C–H stretches of vinyl azide with 4 quanta

In vinyl azide (SMILES C=CN=[N+]=[N-]), with the dihedral N–N–C–C near 180°, take 2 C–H bonds that share their C atom, namely those of the CH₂ group, and no other motion. With Δrᵢ a bond's extension and Morse parameters a = 1.9 Å⁻¹, let xᵢ = aᵢΔrᵢ ∈ ℝ, pᵢ = −i∂/∂xᵢ and yᵢ = 1 − exp(−xᵢ). Masses, angles and B3LYP/def2-SVP force constants, rounded, give in cm⁻¹

H = 65.5(p₁² + p₂²) − 4.88p₁p₂ + 39900y₁² + 39600y₂².

With eigenvalues E₀ ≤ E₁ ≤ … counted by multiplicity, enclose the cluster E₁₀ to E₁₄, in which the bonds share 4 quanta. All claims are about this model, not about experiment.

Bounds, including derived ones and the highest Ritz value, are rounded outwards (lower ones down, upper ones up), and the fraction paid for each cross term is rounded up. Percentages come from the printed numbers.

Uncoupled, the Morse levels are 3233.234(v + ½) − 65.5(v + ½)² for bond 1 and 3221.056(v + ½) − 65.5(v + ½)² for bond 2. In products of those states the cluster's diagonal energies are 14817.3 for |40⟩; 15198.2 for |31⟩; 15317.0 for |22⟩; 15173.8 for |13⟩; 14768.6 for |04⟩. Moving one quantum gives elements such as ⟨40|H|31⟩ = −101.8 and ⟨31|H|22⟩ = −125.1; for harmonic bonds 1 and 2 with a single quantum it would be −2.44·24.63 = −60.1, where 24.63 is the geometric mean of √(39900/65.5) and √(39600/65.5). The eigenvalues of this block are the usual local-mode estimate, and are not bounds.

To count levels, pay for each cross term out of its two squares (2|ab| ≤ a² + b²). That leaves 0.962 of the pᵢ² terms and 1 of the yᵢ² terms, so H is at least a sum of Morse oscillators with levels 3171.207(v + ½) − 63.011(v + ½)² for bond 1 and 3159.263(v + ½) − 63.011(v + ½)² for bond 2. It gives E₁₀ ≥ 14510.5, which is 229 too low. But it has just 15 states with at most 4 quanta, and the lowest of the others, |05⟩, proves E₁₅ ≥ 17039.7.

That is 1595 above the highest Ritz value in those 15 products, 15444.29, so Temple's inequality, with that Ritz vector's variance, gives E₁₄ ≥ 15429.26. For the other levels it would divide by spacings inside the cluster. Lehmann's method needs only the outer gap: if (H − λ)(H − 17039.7) is negative on a j-dimensional space, then E_(15−j) > λ. The table gives the distance between Lehmann's and Ritz's bounds before rounding (but with their floating-point margins), for three levels and for the widest in the cluster, which is also given relative to the cluster's spread of 700.

quanta in the basis | functions | E₀ | E₁₀ | E₁₄ | widest | widest/spread | time
≤ 4 | 15 | 0.00012 | 7.0 | 15 | 15 | 2.1% | 20 ms
≤ 6 | 28 | 2.0×10⁻⁶ | 1.4 | 0.84 | 2.9 | 0.41% | 30 ms
≤ 8 | 45 | 4.3×10⁻⁷ | 0.034 | 0.024 | 0.055 | 0.0079% | 30 ms
≤ 10 | 66 | 4.8×10⁻⁷ | 0.0015 | 0.00094 | 0.0017 | 0.00024% | 40 ms

The best enclosures are 3193.84984 ≤ E₀ ≤ 3193.84985 and the following. The last column is the Ritz state's weight on products with all quanta in one bond, uncertified.

level | enclosure | block's eigenvalue | which is | weight
E₁₀ | [14739.6714, 14739.6730] | 14741.99 | too high | 0.93
E₁₁ | [14786.8322, 14786.8338] | 14789.19 | too high | 0.93
E₁₂ | [15080.5154, 15080.5172] | 15083.77 | too high | 0.08
E₁₃ | [15214.2547, 15214.2564] | 15217.46 | too high | 0.06
E₁₄ | [15439.7483, 15439.7494] | 15442.46 | too high | 0.01

The same calculation encloses the lower clusters. The lowest 2 levels of a cluster span [113.62, 113.63] with 1 quantum, [69.001, 69.002] with 2, [41.770, 41.771] with 3 and [47.159, 47.163] with 4.

Gaps and ratios use the printed bounds unless stated. Intermediate decimals and uncertified values are each rounded from full precision.